A sum of squares for six Majorana fermions with five couplings

The γᵢ are Hermitian, with γᵢγⱼ + γⱼγᵢ = 2δᵢⱼ, and act on 8 states, of both fermion parities. A string is a Hermitian product such as iγ₁γ₂, and squares to 1. Enclose the lowest eigenvalue E₀ of
  (a) H = −3iγ₂γ₃ + 2iγ₂γ₄ + 3γ₁γ₂γ₄γ₆ − 2γ₁γ₃γ₄γ₅ + γ₂γ₄γ₅γ₆
  (b) H = iγ₂γ₃ − iγ₂γ₄ − γ₁γ₂γ₄γ₆ + γ₁γ₃γ₄γ₅ + γ₂γ₄γ₅γ₆
  (c) H = 2iγ₂γ₃ + 2iγ₂γ₄ − 2γ₁γ₂γ₄γ₆ + γ₁γ₃γ₄γ₅ − γ₂γ₄γ₅γ₆

Bounds are rounded outwards (lower ones down, upper ones up). Unless stated otherwise, percentages come from the rounded numbers as printed.

(a) Giving each term its own lowest eigenvalue, E₀ ≥ −11. The aim is to write the energy as a constant plus squares A†A, whose means cannot be negative. Take
  A₁ = 3γ₂γ₄γ₅γ₆ − 5iγ₅γ₆ − 3iγ₁γ₃γ₄γ₆ − 2γ₂γ₃γ₅γ₆
    A₁†A₁ = 47 + 30iγ₂γ₄ − 30γ₁γ₃γ₄γ₅ − 20iγ₂γ₃
  A₂ = 5iγ₁γ₅ + 10γ₁γ₂γ₃γ₅ − 3γ₁γ₃γ₄γ₆ + 9γ₃γ₄γ₅γ₆
    A₂² = 215 − 100iγ₂γ₃ + 60γ₂γ₄γ₅γ₆ + 180γ₁γ₂γ₄γ₆
Let W = 4A₁†A₁ + A₂², and compare it with the energy term by term:
operator | coefficient in W | in 60H
iγ₂γ₃ | 4·(−20) − 100 = −180 | −180
iγ₂γ₄ | 4·30 = 120 | 120
γ₁γ₂γ₄γ₆ | 180 | 180
γ₁γ₃γ₄γ₅ | 4·(−30) = −120 | −120
γ₂γ₄γ₅γ₆ | 60 | 60
1 | 4·47 + 215 = 403 | 0
So 60H = W − 403. As ⟨W⟩ ≥ 0, E₀ ≥ −403/60 ≥ −6.7167.

For an upper bound, start from the uniform mixture with γ₁γ₃γ₄γ₅ = 1, γ₁γ₂γ₄γ₆ = −1. With c = cos θ and s = sin θ, U = exp(iθG/2) has U†PU = cP + i·sPG if P anticommutes with G. Apply U in turn for
  G = γ₁γ₂γ₃γ₅, c₁ = 21/29, s₁ = 20/29
  G = γ₁γ₂γ₄γ₅, c₂ = 4/5, s₂ = 3/5
Only products of the fixed strings have nonzero means in the starting state, so ⟨iγ₂γ₃⟩ = c₁s₂ = 63/145, ⟨iγ₂γ₄⟩ = −s₁ = −20/29, ⟨γ₁γ₂γ₄γ₆⟩ = −c₂ = −4/5, ⟨γ₁γ₃γ₄γ₅⟩ = c₁c₂ = 84/145, ⟨γ₂γ₄γ₅γ₆⟩ = −s₁s₂ = −12/29. This gives ⟨H⟩ = −3·(63/145) + 2·(−20/29) + 3·(−4/5) − 2·(84/145) − 12/29 = −193/29 ≤ −6.6551.

Hence −6.7167 ≤ E₀ ≤ −6.6551, a gap of 0.93% of the trial energy's depth below the spectrum's mean (at 0). Numerically (uncertified) E₀ ≈ −6.6999, so the upper bound has 73% of the slack. Of the unrounded lower bound's slack in the ground state, in shares rounded to add up, the squares in turn hold 43%, 57%.

(b) Term by term, E₀ ≥ −5. Take
  A₁ = 2γ₂γ₄γ₅γ₆ − iγ₁γ₆ + 2iγ₁γ₃γ₄γ₆ + 3γ₁γ₂γ₃γ₆
    A₁†A₁ = 18 + 12γ₁γ₃γ₄γ₅ + 6iγ₂γ₃ − 12iγ₂γ₄
  A₂ = 3γ₂ + iγ₃ + 2γ₁γ₄γ₆ + 2γ₄γ₅γ₆
    A₂†A₂ = 18 + 6iγ₂γ₃ − 12γ₁γ₂γ₄γ₆ + 12γ₂γ₄γ₅γ₆
Let W = A₁†A₁ + A₂†A₂:
operator | in W | in 12H
iγ₂γ₃ | 6 + 6 = 12 | 12
iγ₂γ₄ | −12 | −12
γ₁γ₂γ₄γ₆ | −12 | −12
γ₁γ₃γ₄γ₅ | 12 | 12
γ₂γ₄γ₅γ₆ | 12 | 12
1 | 18 + 18 = 36 | 0
So 12H = W − 36. Thus E₀ ≥ −3.

For an upper bound, start from the uniform mixture with iγ₂γ₄ = iγ₅γ₆ = 1. Apply U in turn for
  G = iγ₁γ₅, c₁ = 21/29, s₁ = 20/29
  G = γ₃γ₄γ₅γ₆, c₂ = 4/5, s₂ = −3/5
  G = γ₁γ₂γ₃γ₅, c₃ = 24/25, s₃ = −7/25
Then ⟨iγ₂γ₃⟩ = c₁s₂ = −63/145, ⟨iγ₂γ₄⟩ = c₂c₃ − s₁s₂s₃ = 2364/3625, ⟨γ₁γ₂γ₄γ₆⟩ = s₁ = 20/29, ⟨γ₁γ₃γ₄γ₅⟩ = s₁s₂c₃ + c₂s₃ = −2252/3625, ⟨γ₂γ₄γ₅γ₆⟩ = −c₁c₂ = −84/145. This gives ⟨H⟩ = −63/145 − 2364/3625 − 20/29 − 2252/3625 − 84/145 ≤ −2.9768.

Hence −3 ≤ E₀ ≤ −2.9768, a gap of 0.78% of the trial energy's depth below the spectrum's mean (at 0). Numerically E₀ ≈ −3.0000, so the upper bound has all of the slack.

(c) Term by term, E₀ ≥ −8. Take
  A₁ = 2γ₁γ₂γ₄γ₆ + 2iγ₅γ₆ + 4iγ₃γ₄γ₅γ₆ − 5γ₂γ₃γ₅γ₆
    A₁†A₁ = 49 + 20γ₁γ₃γ₄γ₅ + 20iγ₂γ₃ + 40iγ₂γ₄
  A₂ = 2iγ₃γ₄ + 2γ₁γ₆ − 6γ₅γ₆ + 6γ₁γ₂γ₄γ₅ − 3iγ₂γ₃γ₅γ₆
    A₂†A₂ = 89 − 36γ₂γ₄γ₅γ₆ − 72γ₁γ₂γ₄γ₆ + 36iγ₂γ₃
Let W = 9A₁†A₁ + 5A₂†A₂:
operator | in W | in 180H
iγ₂γ₃ | 9·20 + 5·36 = 360 | 360
iγ₂γ₄ | 9·40 = 360 | 360
γ₁γ₂γ₄γ₆ | 5·(−72) = −360 | −360
γ₁γ₃γ₄γ₅ | 9·20 = 180 | 180
γ₂γ₄γ₅γ₆ | 5·(−36) = −180 | −180
1 | 9·49 + 5·89 = 886 | 0
So 180H = W − 886. Thus E₀ ≥ −443/90 ≥ −4.9223.

For an upper bound, start from the uniform mixture with γ₁γ₃γ₄γ₅ = −1, γ₁γ₂γ₄γ₆ = 1. Apply U in turn for
  G = γ₁γ₂γ₃γ₅, c₁ = 3/5, s₁ = −4/5
  G = γ₁γ₂γ₄γ₅, c₂ = 4/5, s₂ = 3/5
Then ⟨iγ₂γ₃⟩ = −c₁s₂ = −9/25, ⟨iγ₂γ₄⟩ = s₁ = −4/5, ⟨γ₁γ₂γ₄γ₆⟩ = c₂ = 4/5, ⟨γ₁γ₃γ₄γ₅⟩ = −c₁c₂ = −12/25, ⟨γ₂γ₄γ₅γ₆⟩ = −s₁s₂ = 12/25. This gives ⟨H⟩ = 2·(−9/25) + 2·(−4/5) − 2·(4/5) − 12/25 − 12/25 = −4.88.

Hence −4.9223 ≤ E₀ ≤ −4.88, a gap of 0.87% of the trial energy's depth below the spectrum's mean (at 0). Numerically E₀ ≈ −4.8990, so the lower bound has 55% of the slack. The squares hold 2%, 98%.